A ladder of bounds on the lowest ¹Σ⁺, ³Σ⁺ and ³Π levels of BLi⁶⁺ at R = 1 bohr

Two electrons move in the continuum around fixed nuclei: B and Li are a distance R apart, where R = 1. In atomic units Ĥ = h₁ + h₂ + 1/r₁₂, with h = −∇²/2 − 5/r_B − 3/r_Li. Energies omit the nuclear repulsion, 15/1 = 15. The point group is C∞v, of whose rotations about the z axis only multiples of 45° are used to sort the states. In each of the sectors ¹Σ⁺ (totally symmetric), ³Σ⁺ and ³Π (transforming like x), the levels are E₀ ≤ E₁ ≤ …, with each multiplet counted once. Enclose E₀.

Bounds are rounded outwards (lower ones and ρ down, upper ones up). Percentage gaps come from the printed numbers.

The simplest bound unites the centres. With the hydrogen-like g_A = −∇²/2 − 8/r_A, h = (5/8)g_B + (3/8)g_Li, so dropping the repulsion and filling each g's shells gives at least −64 for singlets (1s²) and −40 for triplets (1s 2s). The states of h below −1.65 are counted by the eigenvalues above 1 of its Birman–Schwinger kernel. Expanding that in 1300 Sturmians, with a bound on the rest, shows that eigenvalue number 30 is at most 0.97, so there are only 29: 9×σ + 6×π + 3×δ + φ. Gaussian orbitals |i⟩ approximate those, and 2×σ + 2×π more allow for correlation. Bounds on their residuals prove h ≥ Σ eᵢ|i⟩⟨i| − 1.65(1 − P), where P projects on all 35. These are the main ones used below, with their radius about the centre of charge, their mean inverse distance from each kind of centre (which shows where they sit) and their e:

orbital | √⟨r²⟩ | ⟨1/r_B⟩ | ⟨1/r_Li⟩ | e
1σ | 0.495 | 4.95 | 1.04 | −15.552
2σ | 0.744 | 1.25 | 3.10 | −9.351
1π | 0.956 | 1.34 | 1.00 | −5.789
3σ | 1.28 | 1.35 | 0.69 | −5.026
4σ | 1.1 | 1.31 | 1.41 | −4.529
5σ | 1.7 | 0.71 | 1.00 | −3.698
2π | 1.4 | 0.88 | 0.94 | −3.660
3π | 2.1 | 0.68 | 0.57 | −2.865
4π | 2.3 | 0.53 | 0.54 | −2.072

¹Σ⁺ has 11·12/2 (σ⊗σ) + 8·9/2 (π⊗π) + 3·4/2 (δ⊗δ) + 1·2/2 (φ⊗φ) = 109 configurations. ³Σ⁺ has 11·10/2 (σ⊗σ) + 8·7/2 (π⊗π) + 3·2/2 (δ⊗δ) = 86 configurations. ³Π has 11·8 (σ⊗π) + 8·3 (π⊗δ) + 3·1 (δ⊗φ) = 115 configurations. Without repulsion a configuration has its bare energy, the sum of its e. A state with an electron outside P is only known to lie above −15.552 − 1.65 = −17.202, a ceiling on every bound from these orbitals. Bazley's projection restores part of the repulsion: by Cauchy–Schwarz, 1/r₁₂ is at least the operator that is (Q r₁₂ Q)⁻¹ on a set Q of configurations and 0 elsewhere, so that replacement lowers every level.

Alone in Q, a configuration is lifted by 1/⟨r₁₂⟩, which is less than its true ⟨1/r₁₂⟩, while the others stay at their bare energies. The lowest few are:

sector | configuration | bare | ⟨r₁₂⟩ | bare + 1/⟨r₁₂⟩ | ⟨1/r₁₂⟩
¹Σ⁺ | (1σ)² | −15.552 − 15.552 = −31.104 | 0.4451 | −28.86 | 3.09
¹Σ⁺ | 1σ 2σ | −15.552 − 9.351 = −24.903 | 0.9866 | −23.89 | 1.28
¹Σ⁺ | 1σ 3σ | −15.552 − 5.026 = −20.578 | 1.084 | −19.66 | 1.29
¹Σ⁺ | 1σ 4σ | −15.552 − 4.529 = −20.081 | 1.091 | −19.16 | 1.31
³Σ⁺ | 1σ 2σ | −15.552 − 9.351 = −24.903 | 1.039 | −23.94 | 1.08
³Σ⁺ | 1σ 3σ | −15.552 − 5.026 = −20.578 | 1.115 | −19.68 | 1.07
³Σ⁺ | 1σ 4σ | −15.552 − 4.529 = −20.081 | 1.127 | −19.19 | 1.10
³Σ⁺ | 1σ 5σ | −15.552 − 3.698 = −19.250 | 1.788 | −18.69 | 0.659
³Π | 1σ 1π | −15.552 − 5.789 = −21.341 | 0.9879 | −20.33 | 1.21
³Π | 1σ 2π | −15.552 − 3.660 = −19.212 | 1.431 | −18.51 | 0.844
³Π | 1σ 3π | −15.552 − 2.865 = −18.417 | 1.956 | −17.91 | 0.641
³Π | 1σ 4π | −15.552 − 2.072 = −17.624 | 2.216 | −17.17 | 0.528

With Q made of all configurations of the lowest orbitals (15 s in all), each sector's first two levels are bounded as follows:

orbitals | size of Q in ¹Σ⁺ | E₀ ≥ | E₁ ≥ | size of Q in ³Σ⁺ | E₀ ≥ | E₁ ≥ | size of Q in ³Π | E₀ ≥ | E₁ ≥
1 | 1 | −28.858 | −24.903 | 0 | −24.903 | −20.578 | 0 | −21.341 | −19.212
2 | 3 | −28.815 | −23.845 | 1 | −23.941 | −20.578 | 0 | −21.341 | −19.212
4 | 4 | −28.808 | −23.844 | 1 | −23.941 | −20.578 | 2 | −20.328 | −19.212
5 | 7 | −28.763 | −23.839 | 3 | −23.933 | −20.081 | 3 | −20.321 | −19.212
7 | 16 | −28.739 | −23.790 | 10 | −23.902 | −19.674 | 5 | −20.320 | −19.212
13 | 22 | −28.734 | −23.789 | 13 | −23.901 | −19.671 | 18 | −20.278 | −18.490
18 | 47 | −28.717 | −23.780 | 34 | −23.894 | −19.645 | 36 | −20.276 | −18.484
29 | 73 | −28.712 | −23.775 | 54 | −23.892 | −19.642 | 75 | −20.266 | −18.462
31 | 94 | −28.531 | −23.735 | 73 | −23.872 | −19.600 | 87 | −20.261 | −18.461
35 | 109 | −28.478 | −23.726 | 86 | −23.868 | −19.590 | 115 | −20.216 | −18.427

For a normalized ψ of K symmetrized correlated Gaussians, λ = ⟨Ĥ⟩ is an upper bound and r = (Ĥ − λ)ψ is the residual. If λ < ρ ≤ E₁, then (Ĥ − E₀)(Ĥ − ρ) ≥ 0, which gives Temple's E₀ ≥ λ − ‖r‖²/(ρ − λ). Even with half its kinetic energy, h is certified to stay above −30. So with T the electrons' kinetic energy and any s > 0, Ĥ + c ≥ (T + s)/2 for c = 60 + s/2. Dividing the product by Ĥ + c discounts the residual's short wavelengths, and gives the weighted bound E₀ ≥ λ − μ(ρ + c)/(ρ − λ) for a certified μ ≥ 2⟨r|(T + s)⁻¹|r⟩. Both norms are rounded up far enough to cover the rounding of λ.

¹Σ⁺ has ρ = −23.726, s = 20 and c = 70:

K | λ | ‖r‖² | μ | Temple's bound | weighted bound | seconds
4 | −27.985 | 207 | 0.328 | −76.6 | −31.549 | 0.1
8 | −28.137 | 102 | 0.0897 | −51.3 | −29.079 | 0.3
16 | −28.172 | 48.1 | 0.0161 | −39.0 | −28.340 | 0.6
32 | −28.1791 | 22.7 | 0.00171 | −33.28 | −28.1969 | 1.2
64 | −28.17981 | 8.98 | 0.000142 | −30.20 | −28.18129 | 3.0
128 | −28.1798657 | 3.27 | 9.51×10⁻⁶ | −28.915 | −28.1799646 | 8.4
256 | −28.1798685 | 2.52 | 1.76×10⁻⁶ | −28.746 | −28.1798868 | 32

In the last row ρ − λ = 4.4538685, so the weighted bound subtracts 1.76×10⁻⁶·46.274/4.4538685 ≤ 0.0000183.

³Σ⁺ has ρ = −19.59, s = 20 and c = 70:

K | λ | ‖r‖² | μ | Temple's bound | weighted bound | seconds
4 | −23.571 | 154 | 0.421 | −62.3 | −28.902 | 0.2
8 | −23.764 | 101 | 0.128 | −48.0 | −25.310 | 0.4
16 | −23.820 | 45.6 | 0.0282 | −34.7 | −24.157 | 0.9
32 | −23.8354 | 25.6 | 0.00416 | −29.87 | −23.8848 | 1.9
64 | −23.83708 | 9.03 | 0.000331 | −25.97 | −23.84101 | 4.5
128 | −23.837200 | 3.18 | 2.67×10⁻⁵ | −24.586 | −23.837517 | 12
256 | −23.8372086 | 2.21 | 4.95×10⁻⁶ | −24.358 | −23.8372674 | 40

In the last row ρ − λ = 4.2472086, so the weighted bound subtracts 4.95×10⁻⁶·50.41/4.2472086 ≤ 0.0000588.

³Π has ρ = −18.427, s = 20 and c = 70 (its Gaussians also reach ³Φ, which Bazley's bound puts above −17.202):

K | λ | ‖r‖² | μ | Temple's bound | weighted bound | seconds
4 | −20.000 | 126 | 0.249 | −100.2 | −28.164 | 0.3
8 | −20.132 | 63.0 | 0.0708 | −57.1 | −22.274 | 0.6
16 | −20.176 | 33.8 | 0.0167 | −39.6 | −20.669 | 1.3
32 | −20.1844 | 18.7 | 0.00220 | −30.9 | −20.2490 | 2.8
64 | −20.1854 | 6.59 | 0.000405 | −23.94 | −20.1973 | 6.5
128 | −20.18557 | 4.85 | 7.78×10⁻⁵ | −22.95 | −20.18786 | 19
256 | −20.185602 | 2.53 | 2.10×10⁻⁵ | −21.63 | −20.186218 | 61

In the last row ρ − λ = 1.758602, so the weighted bound subtracts 2.10×10⁻⁵·51.573/1.758602 ≤ 0.000616.

Here are the lower bounds together. In brackets is each one's gap to the best upper bound, relative to the ionization energy (the ion's ground energy, from a separate trial function, less this level's upper bound: −15.548 + 28.179 = 12.631 for ¹Σ⁺, −15.548 + 23.837 = 8.289 for ³Σ⁺, −15.548 + 20.185 = 4.637 for ³Π).

method | ¹Σ⁺ | ³Σ⁺ | ³Π
united centres | −64 (284%) | −40 (195%) | −40 (427%)
bare | −31.104 (23%) | −24.903 (13%) | −21.341 (25%)
Bazley, one configuration | −28.858 (5.4%) | −23.941 (1.3%) | −20.329 (3.1%)
Bazley, 35 orbitals | −28.478 (2.4%) | −23.868 (0.37%) | −20.216 (0.66%)
Temple | −28.746 (4.5%) | −24.358 (6.3%) | −21.63 (31%)
weighted | −28.1798868 (0.00014%) | −23.8372674 (0.00071%) | −20.186218 (0.013%)
E₀ ∈ | [−28.1798868, −28.1798685] | [−23.8372674, −23.8372086] | [−20.186218, −20.185602]

³Σ⁺ − ¹Σ⁺ is in [4.3426011, 4.3426782], and the first row whose bound on ³Σ⁺ proves that order is "bare". ³Π − ¹Σ⁺ is in [7.9936505, 7.9942848], and the first row whose bound on ³Π proves that order is "bare". Adding 15 for the centres puts ¹Σ⁺ above −13.180, at least 8.792 above separated ground-state B³⁺ + Li³⁺ (at most −(5 − 5/16)² ≤ −21.972, by a screened 1s² trial function). Adding 15 for the centres puts ³Σ⁺ above −8.838, at least 8.162 above separated ground-state B⁴⁺ + Li²⁺ (−25/2 − 9/2 = −17). The lowest triplet is ³Σ⁺, as the same methods give ³Π ≥ −20.186218, ³Δ ≥ −18.034 and at least −17.202 in every other sector. The last trial functions have these means, which are not bounds (Σ runs over the electrons, and equivalent centres are averaged):

state | kinetic energy | r₁₂ | 1/r₁₂ | Σ1/r_B | Σ1/r_Li
¹Σ⁺ | 21.530 | 0.500 | 2.742 | 9.203 | 2.146
³Σ⁺ | 18.316 | 1.07 | 1.041 | 6.147 | 4.153
³Π | 15.404 | 1.09 | 1.094 | 6.114 | 2.038